A ladder of bounds on the lowest ¹A₁, ³A₁ and ³B₂ levels of LiHe₂H⁶⁺ (triangle with a tail, R = 1.25 bohr)

Two electrons move in the continuum around fixed nuclei: He(1), He(2) and H form an equilateral triangle of side R, and Li is a distance R beyond H, on the line from the triangle's centre, where R = 1.25. In atomic units Ĥ = h₁ + h₂ + 1/r₁₂, with h = −∇²/2 − 2/r_He(1) − 2/r_He(2) − 1/r_H − 3/r_Li. Energies omit the nuclear repulsion, 2·2/1.25 + 3/1.25 + 4/1.25 + 2·6/2.415 ≈ 13.769. The point group is C2v, with He(1) at (0, 0.63, −1.01), He(2) at (0, −0.63, −1.01), H at (0, 0, 0.07) and Li at (0, 0, 1.32). In each of the sectors ¹A₁ (totally symmetric), ³A₁ and ³B₂ (transforming like y), the levels are E₀ ≤ E₁ ≤ …, with each multiplet counted once. Enclose E₀.

Bounds are rounded outwards (lower ones and ρ down, upper ones up). Percentage gaps come from the printed numbers.

The simplest bound unites the centres. With the hydrogen-like g_A = −∇²/2 − 8/r_A, h = (1/4)g_He(1) + (1/4)g_He(2) + (1/8)g_H + (3/8)g_Li, so dropping the repulsion and filling each g's shells gives at least −64 for singlets (1s²) and −40 for triplets (1s 2s). The states of h below −1.47 are counted by the eigenvalues above 1 of its Birman–Schwinger kernel. Expanding that in 2024 Sturmians, with a bound on the rest, shows that eigenvalue number 29 is at most 0.989, so there are only 28: 13×a₁ + 6×b₂ + 6×b₁ + 3×a₂. Gaussian orbitals |i⟩ approximate those, and 2×b₂ + 5×a₁ + 3×b₁ + a₂ more allow for correlation. Bounds on their residuals prove h ≥ Σ eᵢ|i⟩⟨i| − 1.47(1 − P), where P projects on all 39. These are the main ones used below, with their radius about the centre of charge, their mean inverse distance from each kind of centre (which shows where they sit) and their e:

orbital | √⟨r²⟩ | ⟨1/r_He(1)⟩ | ⟨1/r_H⟩ | ⟨1/r_Li⟩ | e
1a₁ | 1.35 | 0.45 | 0.90 | 2.85 | −7.047
2a₁ | 1.19 | 1.41 | 1.04 | 0.59 | −6.225
1b₂ | 1.38 | 1.48 | 0.80 | 0.44 | −4.799
3a₁ | 1.20 | 0.87 | 1.45 | 0.91 | −4.442
2b₂ | 1.6 | 0.57 | 0.75 | 0.83 | −3.398
4a₁ | 2.0 | 0.55 | 0.67 | 0.58 | −3.040

¹A₁ has 18·19/2 (a₁⊗a₁) + 8·9/2 (b₂⊗b₂) + 9·10/2 (b₁⊗b₁) + 4·5/2 (a₂⊗a₂) = 262 configurations. ³A₁ has 18·17/2 (a₁⊗a₁) + 8·7/2 (b₂⊗b₂) + 9·8/2 (b₁⊗b₁) + 4·3/2 (a₂⊗a₂) = 223 configurations. ³B₂ has 18·8 (a₁⊗b₂) + 9·4 (b₁⊗a₂) = 180 configurations. Without repulsion a configuration has its bare energy, the sum of its e. A state with an electron outside P is only known to lie above −7.047 − 1.47 = −8.517, a ceiling on every bound from these orbitals. Bazley's projection restores part of the repulsion: by Cauchy–Schwarz, 1/r₁₂ is at least the operator that is (Q r₁₂ Q)⁻¹ on a set Q of configurations and 0 elsewhere, so that replacement lowers every level.

Alone in Q, a configuration is lifted by 1/⟨r₁₂⟩, which is less than its true ⟨1/r₁₂⟩, while the others stay at their bare energies. The lowest few are:

sector | configuration | bare | ⟨r₁₂⟩ | bare + 1/⟨r₁₂⟩ | ⟨1/r₁₂⟩
¹A₁ | (1a₁)² | −7.047 − 7.047 = −14.094 | 0.8123 | −12.86 | 1.75
¹A₁ | 1a₁ 2a₁ | −7.047 − 6.225 = −13.272 | 2.046 | −12.78 | 0.641
¹A₁ | (2a₁)² | −6.225 − 6.225 = −12.450 | 1.197 | −11.61 | 1.13
¹A₁ | 1a₁ 3a₁ | −7.047 − 4.442 = −11.489 | 1.615 | −10.87 | 0.937
³A₁ | 1a₁ 2a₁ | −7.047 − 6.225 = −13.272 | 2.198 | −12.82 | 0.496
³A₁ | 1a₁ 3a₁ | −7.047 − 4.442 = −11.489 | 1.734 | −10.91 | 0.702
³A₁ | 2a₁ 3a₁ | −6.225 − 4.442 = −10.667 | 1.689 | −10.07 | 0.696
³A₁ | 1a₁ 4a₁ | −7.047 − 3.040 = −10.087 | 2.244 | −9.64 | 0.521
³B₂ | 1a₁ 1b₂ | −7.047 − 4.799 = −11.846 | 2.339 | −11.42 | 0.461
³B₂ | 2a₁ 1b₂ | −6.225 − 4.799 = −11.024 | 1.549 | −10.38 | 0.739
³B₂ | 1a₁ 2b₂ | −7.047 − 3.398 = −10.445 | 1.625 | −9.83 | 0.739
³B₂ | 2a₁ 2b₂ | −6.225 − 3.398 = −9.623 | 2.126 | −9.15 | 0.546

With Q made of all configurations of the lowest orbitals (21 s in all), each sector's first two levels are bounded as follows:

orbitals | size of Q in ¹A₁ | E₀ ≥ | E₁ ≥ | size of Q in ³A₁ | E₀ ≥ | E₁ ≥ | size of Q in ³B₂ | E₀ ≥ | E₁ ≥
1 | 1 | −13.272 | −12.863 | 0 | −13.272 | −11.489 | 0 | −11.846 | −11.024
2 | 3 | −12.959 | −12.589 | 1 | −12.818 | −11.489 | 0 | −11.846 | −11.024
3 | 4 | −12.959 | −12.588 | 1 | −12.818 | −11.489 | 2 | −11.418 | −10.445
4 | 7 | −12.953 | −12.541 | 3 | −12.799 | −10.885 | 3 | −11.414 | −10.445
6 | 10 | −12.950 | −12.539 | 4 | −12.798 | −10.885 | 6 | −11.410 | −10.368
9 | 21 | −12.939 | −12.527 | 12 | −12.794 | −10.865 | 10 | −11.408 | −10.356
13 | 38 | −12.934 | −12.511 | 25 | −12.794 | −10.854 | 23 | −11.408 | −10.348
28 | 139 | −12.928 | −12.498 | 111 | −12.792 | −10.844 | 96 | −11.402 | −10.337
33 | 183 | −12.921 | −12.479 | 150 | −12.791 | −10.837 | 136 | −11.400 | −10.335
39 | 262 | −12.905 | −12.420 | 223 | −12.789 | −10.823 | 180 | −11.399 | −10.322

For a normalized ψ of K symmetrized correlated Gaussians, λ = ⟨Ĥ⟩ is an upper bound and r = (Ĥ − λ)ψ is the residual. If λ < ρ ≤ E₁, then (Ĥ − E₀)(Ĥ − ρ) ≥ 0, which gives Temple's E₀ ≥ λ − ‖r‖²/(ρ − λ). Even with half its kinetic energy, h is certified to stay above −14. So with T the electrons' kinetic energy and any s > 0, Ĥ + c ≥ (T + s)/2 for c = 28 + s/2. Dividing the product by Ĥ + c discounts the residual's short wavelengths, and gives the weighted bound E₀ ≥ λ − μ(ρ + c)/(ρ − λ) for a certified μ ≥ 2⟨r|(T + s)⁻¹|r⟩. Both norms are rounded up far enough to cover the rounding of λ.

¹A₁ has ρ = −12.42, s = 5 and c = 30.5:

K | λ | ‖r‖² | μ | Temple's bound | weighted bound | seconds
4 | −12.663 | 20.9 | 0.217 | −98.7 | −28.809 | 0.1
8 | −12.773 | 20.0 | 0.148 | −69.5 | −20.354 | 0.2
16 | −12.836 | 11.2 | 0.0422 | −39.8 | −14.671 | 0.5
32 | −12.852 | 5.11 | 0.00788 | −24.7 | −13.182 | 1.1
64 | −12.8557 | 2.41 | 0.00105 | −18.39 | −12.8993 | 3.8
128 | −12.85609 | 0.996 | 0.000112 | −15.15 | −12.86074 | 14
256 | −12.856138 | 0.416 | 1.43×10⁻⁵ | −13.810 | −12.856731 | 49

In the last row ρ − λ = 0.436138, so the weighted bound subtracts 1.43×10⁻⁵·18.08/0.436138 ≤ 0.000593.

³A₁ has ρ = −10.823, s = 5 and c = 30.5:

K | λ | ‖r‖² | μ | Temple's bound | weighted bound | seconds
4 | −12.639 | 20.9 | 0.195 | −24.2 | −14.752 | 0.09
8 | −12.721 | 13.9 | 0.0649 | −20.05 | −13.394 | 0.2
16 | −12.749 | 6.76 | 0.0156 | −16.26 | −12.909 | 0.5
32 | −12.7563 | 4.19 | 0.00282 | −14.93 | −12.7851 | 1.2
64 | −12.75736 | 1.59 | 0.000360 | −13.580 | −12.76103 | 3.7
128 | −12.757499 | 0.641 | 3.70×10⁻⁵ | −13.089 | −12.757876 | 13
256 | −12.7575122 | 0.271 | 4.97×10⁻⁶ | −12.898 | −12.7575628 | 52

In the last row ρ − λ = 1.9345122, so the weighted bound subtracts 4.97×10⁻⁶·19.677/1.9345122 ≤ 0.0000506.

³B₂ has ρ = −10.322, s = 10 and c = 33:

K | λ | ‖r‖² | μ | Temple's bound | weighted bound | seconds
4 | −11.223 | 22.6 | 0.196 | −36.4 | −16.157 | 0.09
8 | −11.321 | 15.0 | 0.0629 | −26.4 | −12.749 | 0.2
16 | −11.352 | 8.33 | 0.0151 | −19.44 | −11.685 | 0.5
32 | −11.3598 | 4.63 | 0.00311 | −15.83 | −11.4278 | 1.2
64 | −11.36112 | 1.70 | 0.000409 | −13.00 | −11.37005 | 3.9
128 | −11.36128 | 0.601 | 4.65×10⁻⁵ | −11.940 | −11.36230 | 14
256 | −11.361305 | 0.404 | 7.91×10⁻⁶ | −11.751 | −11.361478 | 56

In the last row ρ − λ = 1.039305, so the weighted bound subtracts 7.91×10⁻⁶·22.678/1.039305 ≤ 0.000173.

Here are the lower bounds together. In brackets is each one's gap to the best upper bound, relative to the ionization energy (the ion's ground energy, from a separate trial function, less this level's upper bound: −7.031 + 12.856 = 5.825 for ¹A₁, −7.031 + 12.757 = 5.726 for ³A₁, −7.031 + 11.361 = 4.330 for ³B₂).

method | ¹A₁ | ³A₁ | ³B₂
united centres | −64 (878%) | −40 (476%) | −40 (661%)
bare | −14.094 (21%) | −13.272 (9.0%) | −11.846 (11%)
Bazley, one configuration | −13.272 (7.1%) | −12.818 (1.1%) | −11.419 (1.3%)
Bazley, 39 orbitals | −12.905 (0.84%) | −12.789 (0.55%) | −11.399 (0.87%)
Temple | −13.810 (16%) | −12.898 (2.5%) | −11.751 (9.0%)
weighted | −12.856731 (0.010%) | −12.7575628 (0.00088%) | −11.361478 (0.0040%)
E₀ ∈ | [−12.856731, −12.856138] | [−12.7575628, −12.7575122] | [−11.361478, −11.361305]

³A₁ − ¹A₁ is in [0.0985752, 0.0992188], and the first row whose bound on ³A₁ proves that order is "Bazley, one configuration". ³B₂ − ¹A₁ is in [1.494660, 1.495426], and the first row whose bound on ³B₂ proves that order is "bare". Adding at least 13.769 for the centres puts ¹A₁ above 0.912, at least 8.134 above separated ground-state Li⁺ + He²⁺ + He²⁺ + H⁺ (at most −(3 − 5/16)² ≤ −7.222, by a screened 1s² trial function). Adding at least 13.769 for the centres puts ³A₁ above 1.011, at least 7.511 above separated ground-state Li²⁺ + He⁺ + He²⁺ + H⁺ (−9/2 − 2 = −6.5). The lowest triplet is ³A₁, as the same methods give ³B₂ ≥ −11.361478, ³B₁ ≥ −10.228 and ³A₂ ≥ −9.159. The last trial functions have these means, which are not bounds (Σ runs over the electrons, and equivalent centres are averaged):

state | kinetic energy | r₁₂ | 1/r₁₂ | Σ1/r_He(1) | Σ1/r_H | Σ1/r_Li
¹A₁ | 6.116 | 2.00 | 0.637 | 1.716 | 1.986 | 3.586
³A₁ | 6.496 | 2.26 | 0.476 | 1.892 | 1.877 | 3.429
³B₂ | 7.547 | 2.40 | 0.444 | 1.929 | 1.660 | 3.326